Randomly cut springs in a harmonic triangular lattice: the zero-point energy

Atoms of mass 1 on an infinite triangular lattice move in two dimensions. A spring along the unit vector d costs ½K(d·(x_i − x_j))², with K = 1 to first neighbours (3 springs per atom). Independently, with probability 1/2, each spring is removed.
Bound the quantum ground-state energy per atom, e, with ħ = 1.

Bounds and ranges, including those in percent, are rounded outwards (lower ends down, upper ends up). Gaps and other percentages come from the printed bounds.

Let ξ = 1 or 0 be the factor on a spring's stiffness, so that ξ_k = ⟨ξᵏ⟩ = 1/2 for every k ≥ 1. With D the force-constant matrix in mass-weighted coordinates, e = ½ tr √D per atom. This is 1.63977 to 1.63998 if every ξ = 1, and 0 if every ξ = 0. It is jointly concave in the ξ's and, as a trace norm, jointly convex in their square roots. By Jensen's inequality, the uniform crystal with ξ = 1/2 gives e ≤ 1.160, and that with ξ = 1/4 = ⟨√ξ⟩² gives e ≥ 0.819. The latter is also the energy of two pure domains, up to rounding.

At most μ₀ = 3/2 modes per atom can have ω > 0. The moments μ_k = tr Dᵏ per atom are sums over closed walks on the springs. Staying on one has the weight K(1/m_i + 1/m_j), and stepping to another at the same atom ±K/m times the cosine of their angle. Using one spring j times brings a factor ξ_j:
μ₁ = 6ξ₁ = 3
μ₂ = 12ξ₂ + 12ξ₁² = 9
μ₃ = 24ξ₃ + 72ξ₁ξ₂ + (27/2)ξ₁³ = 507/16
μ₄ = 48ξ₄ + 192ξ₁ξ₃ + (207/2)ξ₂² + 189ξ₁²ξ₂ + 3ξ₁⁴ = 1947/16
μ₅ = 96ξ₅ + 480ξ₁ξ₄ + 555ξ₂ξ₃ + 675ξ₁²ξ₃ + (5715/8)ξ₁ξ₂² + (885/4)ξ₁³ξ₂ − (135/8)ξ₁⁵ = 126393/256

Now 2e sums ω over the modes, and μ_k sums ω²ᵏ. By Hölder's inequality, e ≤ ½√(μ₀μ₁) ≤ 1.0607 and e ≥ ½√(μ₁³/μ₂) ≥ 0.8660. Polynomials that are nonnegative for ω ≥ 0 and have no odd power beyond ω, summed over the modes, do better:
(ω − 1)²(ω − 2)²(ω² + 6ω + 11) = ω⁶ − 12ω⁴ + 75ω² − 108ω + 44 ≥ 0, so 216e ≤ 44μ₀ + 75μ₁ − 12μ₂ + μ₃, or e ≤ 0.9940.
ω(ω − 1.5)²(ω − 2)²(244ω³ + 1708ω² + 4309ω + 4116) = 244ω⁸ − 3194ω⁶ + 16155.25ω⁴ − 47655ω² + 37044ω ≥ 0, so 74088e ≥ 47655μ₁ − 16155.25μ₂ + 3194μ₃ − 244μ₄, or e ≥ 0.9324.

Such polynomials with n double roots need the moments up to μ_2n, and the best roots are Gauss nodes. The moments are exact, from an expansion in the fluctuations of ξ with the listed number of terms.
n | μ_2n/μ_(2n−1) | terms | e ≥ | e ≤ | gap/upper bound | seconds from n − 1 to n
2 | 3.84 | 651 | 0.938 | 0.994 | 5.6% | 0.005
3 | 4.21 | 7345 | 0.9581 | 0.9818 | 2.4% | 0.02
4 | 4.43 | 77148 | 0.9659 | 0.9784 | 1.3% | 0.2
5 | 4.57 | 780048 | 0.9697 | 0.9770 | 0.75% | 2
In all, 0.9697 ≤ e ≤ 0.9770.

The random mixture lies 18.2% to 19.2% above two pure domains. At other probabilities, with n = 4:
probability | μ₁ | μ₂ | e ≥ | e ≤ | excess over domains
0.1 | 5.4 | 20.52 | 1.5245 | 1.5372 | 3.2% to 4.2%
0.25 | 4.5 | 15.75 | 1.3406 | 1.3641 | 8.9% to 11.0%
0.75 | 1.5 | 3.75 | 0.51040 | 0.51148 | 24.4% to 24.8%
0.9 | 0.6 | 1.32 | 0.209199 | 0.209252 | 27.56% to 27.62%